Electron capture from Li²⁺ (n = 3) into N⁶⁺ (n = 6)

An electron in ℝ³ has H = −½Δ − 7/r_A − 3/r_B in atomic units, with A and B fixed R apart. In ξ = (r_A+r_B)/R and η = (r_B−r_A)/R, the level 6gπ of NLi⁹⁺ has axial angular momentum m = 1, one node in ξ and 3 nodes in η, and 7hπ has one more in η (the names are those of the united atom). How close do their energies E come for 13 ≤ R ≤ 20?

Bounds are rounded outwards (lower ones down, upper ones up). Percentages and the tables' bounds on the gap come from the printed numbers.

A's n = 6 parabolic state with n₁ = 1, n₂ = 3 has E ≈ −49/72 − 3/R − 54/(7R²) + 594/(49R³), and B's n = 3 state with n₂ = 0 has E ≈ −1/2 − 7/R + 21/(2R²) + 7/R³. To order 1/R these uncertified curves meet at 4/(13/72) = 22.2, and with all their terms at 15.9. Their combinations have 3 + 0 = 3 or 4 nodes in η.

With E = −2p²/R², 2r_Ar_B(H−E) is the sum of X = −∂(ξ²−1)∂ + 1/(ξ²−1) + p²(ξ²−1) − 10Rξ on ξ > 1 and Y = −∂(1−η²)∂ + 1/(1−η²) + p²(1−η²) − 4Rη on |η| < 1. Both levels use X's second eigenvalue α, with Y's fourth or fifth β. Those never coincide, so 6gπ and 7hπ can't cross. As α + β grows with p and vanishes at a level, the level is above a trial energy exactly when α + β > 0 there. On Laguerre and Legendre series, X and Y are diagonal plus a sum of squares. Dropping the squares beyond a cut gives exact floors under α and β, and zeroing the coefficients beyond it gives ceilings.
At R = 16.53 and p = 11.02, 6gπ has α ≤ −100.85 and β ≤ 100.83, so α + β ≤ −0.02, and 7hπ has α ≥ −100.86 and β ≥ 100.91, so α + β ≥ 0.05. In Y, 121.4(1−η²) − 66.12η crests at η = −0.27 with the value 130.4, 29.6 above 6gπ's β ≈ 100.8, so the electron has to tunnel from B to A.

At 16.53, cuts at N Laguerre and L Legendre terms give:
N | L | 6gπ | 7hπ | apart by at least | time
3 | 10 | [−1.28, −0.88] | [−1.07, −0.82] | overlap | 8 ms
3 | 12 | [−0.956, −0.886] | [−0.904, −0.869] | overlap | 8 ms
4 | 14 | [−0.903, −0.888] | [−0.889, −0.886] | overlap | 9 ms
4 | 16 | [−0.88974, −0.88903] | [−0.88876, −0.88830] | 0.00027 | 9 ms
5 | 18 | [−0.889120, −0.889107] | [−0.888388, −0.888376] | 0.000719 | 9 ms
5 | 20 | [−0.889111, −0.889109] | [−0.888379, −0.888377] | 0.00073 | 10 ms

From 13 to 20 the two trade places. The last column has each one's probability (uncertified) of being on B's side of the crest in Y's potential.
R | 6gπ | 7hπ | gap ≤ | on B
13 | [−0.987, −0.986] | [−0.956, −0.955] | 0.032 | 0.97, 0.04
16.4 | [−0.8918, −0.8917] | [−0.8906, −0.8905] | 0.0013 | 0.88, 0.12
16.48 | [−0.89007, −0.89006] | [−0.88925, −0.88924] | 0.00083 | 0.69, 0.31
16.53 | [−0.8891093, −0.8891092] | [−0.8883781, −0.8883780] | 0.000732 | 0.46, 0.54
16.58 | [−0.88826, −0.88825] | [−0.88743, −0.88742] | 0.00084 | 0.24, 0.76
16.7 | [−0.8865, −0.8864] | [−0.8850, −0.8849] | 0.0016 | 0.05, 0.95
20 | [−0.849, −0.848] | [−0.826, −0.825] | 0.024 | <0.01, >0.99

A table says nothing between its rows, but the product RE falls as R grows, by the virial theorem. So on a stretch [x, y] the gap is at least (y × 7hπ's floor at y − x × 6gπ's ceiling at x)/y. For instance,
on [19.46, 20], (19.46×0.853 − 20×0.826)/20 ≥ 0.00396;
on [19.01, 19.46], (19.01×0.858 − 19.46×0.834)/19.46 ≥ 0.00415;
on [18.63, 19.01], (18.63×0.862 − 19.01×0.842)/19.01 ≥ 0.00276;
on [16.5338, 16.539], (16.5338×0.88904 − 16.539×0.88822)/16.539 ≥ 0.000540;
on [16.5287, 16.5338], (16.5287×0.88913 − 16.5338×0.88831)/16.5338 ≥ 0.000545;
on [16.5236, 16.5287], (16.5236×0.88922 − 16.5287×0.88841)/16.5287 ≥ 0.000535;
on [13.22, 13.7], (13.22×0.978 − 13.7×0.94)/13.7 ≥ 0.00373;
on [13, 13.22], (13×0.986 − 13.22×0.951)/13.22 ≥ 0.0185.
78 stretches prove a gap of at least 0.000500, 128 stretches (1.8 s) prove 0.000670, and 253 stretches (4.2 s) prove 0.000720. So the least gap is in [0.000720, 0.000732], which fixes it to 1.7%; its top end is 0.15% of Li²⁺'s n = 3 binding energy.

The slopes of the two series differ by 4/R² − 36.4/R³ + 15.4/R⁴ = 0.00680 at R = 16.5. With that, Landau–Zener theory (no bound) gives even odds of capture in one passage at the radial speed π(0.000732)²/(2 ln 2 × 0.00680) = 0.00018.